Consistent marginals for the spin-½ XXZ chain with off-diagonal exchange and a three-spin term

Each site n ∈ ℤ has a spin Sₙ of length ½ (ħ = 1), and

H = Σₙ [SˣₙSˣₙ₊₁ + SʸₙSʸₙ₊₁ + 0.5 (SᶻₙSᶻₙ₊₁ + SᶻₙSˣₙ₊₁ + SˣₙSᶻₙ₊₁) + SˣₙSᶻₙ₊₁Sˣₙ₊₂ + SʸₙSᶻₙ₊₁Sʸₙ₊₂].

Bound the ground-state energy per site, e, by requiring a cluster's density matrix to look translation invariant.

Gaps and percentages come from the printed, rounded numbers, unless stated otherwise.

On S₁…S₄, sharing each term equally among its copies gives

K = (1/3) (Sˣ₁Sˣ₂ + Sʸ₁Sʸ₂ + Sˣ₂Sˣ₃ + Sʸ₂Sʸ₃ + Sˣ₃Sˣ₄ + Sʸ₃Sʸ₄) + (1/6) (Sᶻ₁Sᶻ₂ + Sᶻ₂Sᶻ₃ + Sᶻ₃Sᶻ₄ + Sᶻ₁Sˣ₂ + Sˣ₁Sᶻ₂ + Sᶻ₂Sˣ₃ + Sˣ₂Sᶻ₃ + Sᶻ₃Sˣ₄ + Sˣ₃Sᶻ₄) + (1/2) (Sˣ₁Sᶻ₂Sˣ₃ + Sʸ₁Sᶻ₂Sʸ₃ + Sˣ₂Sᶻ₃Sˣ₄ + Sʸ₂Sᶻ₃Sʸ₄),

whose translates add up to H. The lowest of the 16 levels of K is −0.47471. So e ≥ −0.4748 (bounds are verified and rounded outwards). Averaged over translations, the true state has the same reduced density matrix (marginal) on S₁S₂S₃ and S₂S₃S₄, and minimizing ⟨K⟩ under that condition raises the bound to −0.4494. To see what matters, each row below requires one more operator to have the same mean on all its copies in the cluster. Each was picked for its gain and simplicity, from up to 13 tried at that step.

operator | copies' means in the previous optimal density matrix | e ≥ | part of the full gain so far | lost if only this row is dropped (from unrounded values)
SᶻₙSᶻₙ₊₁ | −0.19, −0.08, −0.19 | −0.4602 | 57% | 3%
Sᶻₙ | 0.09, −0.10, −0.10, 0.09 | −0.4522 | 89% | 18%
SˣₙSˣₙ₊₁ + SʸₙSʸₙ₊₁ | −0.315, −0.306, −0.315 | −0.4516 | 91% | 6%
Sˣₙ | 0.049, 0.012, 0.012, 0.049 | −0.4505 | 96% | 4%
SᶻₙSˣₙ₊₁ | −0.035, −0.030, −0.024 | −0.4503 | 96% | 0.6%

The multipliers of these conditions add terms that cancel between translates. Rounded, they give the certificate

K′ = 0.178 (Sˣ₁Sˣ₂ + Sʸ₁Sʸ₂) + 0.626 (Sˣ₂Sˣ₃ + Sʸ₂Sʸ₃) + 0.196 (Sˣ₃Sˣ₄ + Sʸ₃Sʸ₄) + 0.362 Sᶻ₁Sᶻ₂ − 0.216 Sᶻ₂Sᶻ₃ + 0.354 Sᶻ₃Sᶻ₄ + 0.167 (Sᶻ₁Sˣ₂ + Sˣ₁Sᶻ₂) + 0.166 (Sᶻ₂Sˣ₃ + Sˣ₂Sᶻ₃) + 0.167 (Sᶻ₃Sˣ₄ + Sˣ₃Sᶻ₄) + 0.5 (Sˣ₁Sᶻ₂Sˣ₃ + Sʸ₁Sᶻ₂Sʸ₃) + 0.5 (Sˣ₂Sᶻ₃Sˣ₄ + Sʸ₂Sᶻ₃Sʸ₄) + 0.067 Sᶻ₁ − 0.07 Sᶻ₂ − 0.066 Sᶻ₃ + 0.069 Sᶻ₄ + 0.025 Sˣ₁ − 0.032 Sˣ₂ − 0.026 Sˣ₃ + 0.033 Sˣ₄ − 0.024 Sᶻ₁Sˣ₂ − 0.002 Sᶻ₂Sˣ₃ + 0.026 Sᶻ₃Sˣ₄.

The lowest of the 16 levels of K′ is −0.45101. So e ≥ −0.4511. The last row's −0.4503 uses the multipliers before rounding, and the full −0.4494 uses all the conditions, in separate certificates.

Matrix-product states of bond dimension χ give e ≤ −0.409 (χ = 2), −0.413 (χ = 4) and −0.414 (χ = 8 to 32). The best product state found has −0.3390, so the correlation energy is about 0.0750. The table's three lower bounds impose no condition, equal means for the terms of H, and equal marginals. The gap from the third to −0.414 is given relative to the correlation energy.

cluster | states | no condition | terms of H | marginals | gap | time
S₁S₂S₃ | 8 | −0.559 | −0.559 | −0.553 | 185% | 0.4 s
S₁…S₄ | 16 | −0.4748 | −0.458 | −0.4494 | 47% | 0.02 s
S₁…S₅ | 32 | −0.4742 | −0.451 | −0.4491 | 47% | 0.03 s
S₁…S₆ | 64 | −0.444 | −0.432 | −0.430 | 21% | 0.2 s
S₁…S₇ | 128 | −0.4502 | −0.431 | −0.428 | 19% | 3 s

Hence −0.428 ≤ e ≤ −0.414. The lower bound comes from the marginals on S₁…S₇, by a separate certificate that is not printed. On S₁…S₇, operators outside H close 18% of the gap left at −0.431.

uncertified mean | optimum on 4 spins | on 7 | trial state
SˣₙSˣₙ₊₁ + SʸₙSʸₙ₊₁ | −0.314 | −0.301 | −0.281
SᶻₙSᶻₙ₊₁ | −0.115 | −0.114 | −0.107
SᶻₙSˣₙ₊₁ + SˣₙSᶻₙ₊₁ | −0.057 | −0.065 | −0.085
SˣₙSᶻₙ₊₁Sˣₙ₊₂ + SʸₙSᶻₙ₊₁Sʸₙ₊₂ | −0.049 | −0.038 | −0.037
Sᶻₙ | −0.080 | −0.071 | −0.079
Sˣₙ | 0.034 | 0.032 | 0.035
SᶻₙSˣₙ₊₁ | −0.029 | −0.033 | −0.042

The optimum has entropy 0.94 bits on S₁…S₄ but 1.23 on S₁S₂S₃, a drop that no translation-invariant state can have. On S₁…S₇ the drop is 0.77 bits.

With coefficient g on O = SˣₙSᶻₙ₊₁Sˣₙ₊₂ + SʸₙSᶻₙ₊₁Sʸₙ₊₂, equal marginals within S₁…S₆ and freshly optimized trial states with χ ≤ 16 give:

g | e ≥ | e ≤ | product state | gap | ⟨O⟩ at the optimum | in the trial state
0.25 | −0.411 | −0.396 | −0.328 | 22% | −0.001 | −0.010
0.5 | −0.413 | −0.399 | −0.330 | 20% | −0.017 | −0.020
1 | −0.430 | −0.414 | −0.3390 | 21% | −0.049 | −0.037
1.5 | −0.461 | −0.435 | −0.352 | 31% | −0.073 | −0.049
2 | −0.500 | −0.462 | −0.369 | 41% | −0.079 | −0.057